A two-dimensional donor in a lens-shaped cavity and an electric field

Hard parabolas keep an electron to r + z < 2 and r − z < 3, with H = −½∇² − 1/r − 0.2z, in effective atomic units. Enclose E, the lowest level that is odd in y, in the continuum (y, z) plane.

Bounds are rounded outwards (lower ones down, upper ones up), as are the least and greatest ratios before they are added. Gaps come from the printed numbers.

The cavity runs from z = −1.5 to 1, so the free atom gives E ≥ −2/9 − 0.2.

With ξ = r + z, η = r − z and ψ = y f(ξ)g(η), r(H − ε)ψ/ψ = α(ξ) + β(η) − 1, where
  αf = −ξf″ − 1.5f′ + (−0.05ξ² − ½εξ)f,
  βg = −ηg″ − 1.5g′ + (0.05η² − ½εη)g.
For positive f and g that vanish at the wall, min α + min β ≥ 1 proves E ≥ ε, and max α + max β ≤ 1 proves E ≤ ε, since (H − ε)ψ/ψ then has one sign (Barta). Put ξ = 2t in f and η = 3t in g, with derivatives in t from now on. When a quotient's numerator and denominator are expanded in t^j(1 − t)^(n − j), it is a weighted mean of the ratios of their coefficients.

At ε = 1.39:
  αf = −½t f″ − 0.75f′ − (1.39t + 0.2t²)f, and a finite α needs f″(1) = −(3/2)f′(1),
  f = (1 − t)(76 − 5t − 21t² + 2t⁴) = 76 − 81t − 16t² + 21t³ + 2t⁴ − 2t⁵,
  α = (60.75 − 4.89t − 17.75t² + 2.69t³ + 4.2t⁴ − 2.78t⁵ − 0.4t⁶)/(76 − 5t − 21t² + 2t⁴),
  with ratios 60.75/76 ≈ 0.7993, 359.61/451 ≈ 0.7974, 869.05/1094 ≈ 0.7944, 1097.79/1386 ≈ 0.7921, 768.12/966 ≈ 0.7952, 282.74/351 ≈ 0.8055, 41.82/52 ≈ 0.8042.
  6βg = −2t g″ − 3g′ − (12.51t − 2.7t²)g, and a finite β needs g″(1) = −(3/2)g′(1),
  g = (1 − t)(14 + 7t − 10t² + t⁴) = 14 − 7t − 17t² + 10t³ + t⁴ − t⁵,
  β = (21 + 15.86t − 68.77t² + 89t³ − 27t⁴ − 12.51t⁵ + 2.7t⁶)/[6(14 + 7t − 10t² + t⁴)],
  with ratios 21/84 ≈ 0.2500, 141.86/546 ≈ 0.2598, 325.53/1410 ≈ 0.2309, 392.52/1860 ≈ 0.2110, 300.98/1326 ≈ 0.2270, 130.71/486 ≈ 0.2690, 20.28/72 ≈ 0.2817.
Since 0.792 + 0.211 > 1, E ≥ 1.39.

At ε = 1.48:
  αf = −½t f″ − 0.75f′ − (1.48t + 0.2t²)f,
  f = (1 − t)(46 − t − 15t² + t³ + t⁴) = 46 − 47t − 14t² + 16t³ − t⁵,
  α = (35.25 + 2.17t − 21.47t² + 8.65t³ + 1.52t⁴ − 1.68t⁵ − 0.2t⁶)/(46 − t − 15t² + t³ + t⁴),
  with ratios 35.25/46 ≈ 0.7663, 213.67/275 ≈ 0.7770, 518.13/670 ≈ 0.7733, 649.47/851 ≈ 0.7632, 449.1/594 ≈ 0.7561, 163.78/216 ≈ 0.7582, 24.24/32 ≈ 0.7575.
  6βg = −2t g″ − 3g′ − (13.32t − 2.7t²)g,
  g = (1 − t)(22 + 15t − 19t² + 2t⁴) = 22 − 7t − 34t² + 19t³ + 2t⁴ − 2t⁵,
  β = (21 + 67.96t − 178.4t² + 183.58t³ − 51.3t⁴ − 26.64t⁵ + 5.4t⁶)/[6(22 + 15t − 19t² + 2t⁴)],
  with ratios 21/132 ≈ 0.1591, 193.96/882 ≈ 0.2199, 476.4/2316 ≈ 0.2057, 569.58/3084 ≈ 0.1847, 423.64/2208 ≈ 0.1919, 173.7/810 ≈ 0.2144, 21.6/120 ≈ 0.1800.
Since 0.777 + 0.220 < 1, E ≤ 1.48.

Polynomials fitted to flatten α and β do better, and are checked exactly. Numerical solutions guide the fits and each ε. The ranges are taken at ε ≈ E, and gaps are relative to the rise 1.66 above the free level. Degree 2 gave no enclosure.
degree | range of α | range of β | lower | upper | relative gap | seconds
3 | 0.20 | 0.35 | 1.19 | 2.13 | 0.57 | 0.1
4 | 0.029 | 0.053 | 1.37 | 1.49 | 0.072 | 0.2
6 | 2.4e-4 | 5.2e-4 | 1.43526 | 1.43623 | 5.8e-4 | 0.2
8 | 1.2e-6 | 3.6e-6 | 1.4357398 | 1.4357459 | 3.7e-6 | 0.1
11 | 1.1e-10 | 3.2e-9 | 1.4357428262 | 1.4357428305 | 2.6e-9 | 0.2
α and β approach the separation constants 0.7824 and 0.2176 (uncertified).

Varying the coefficient of z:
coefficient of z | lower | upper
0.2 | 1.32952 | 1.32953
0 | 1.38423 | 1.38424
−0.2 | 1.43574 | 1.43575
−0.4 | 1.48405 | 1.48406
E is concave in that coefficient, so at −0.2 the chords give −0.258 ≤ ⟨z⟩ ≤ −0.241.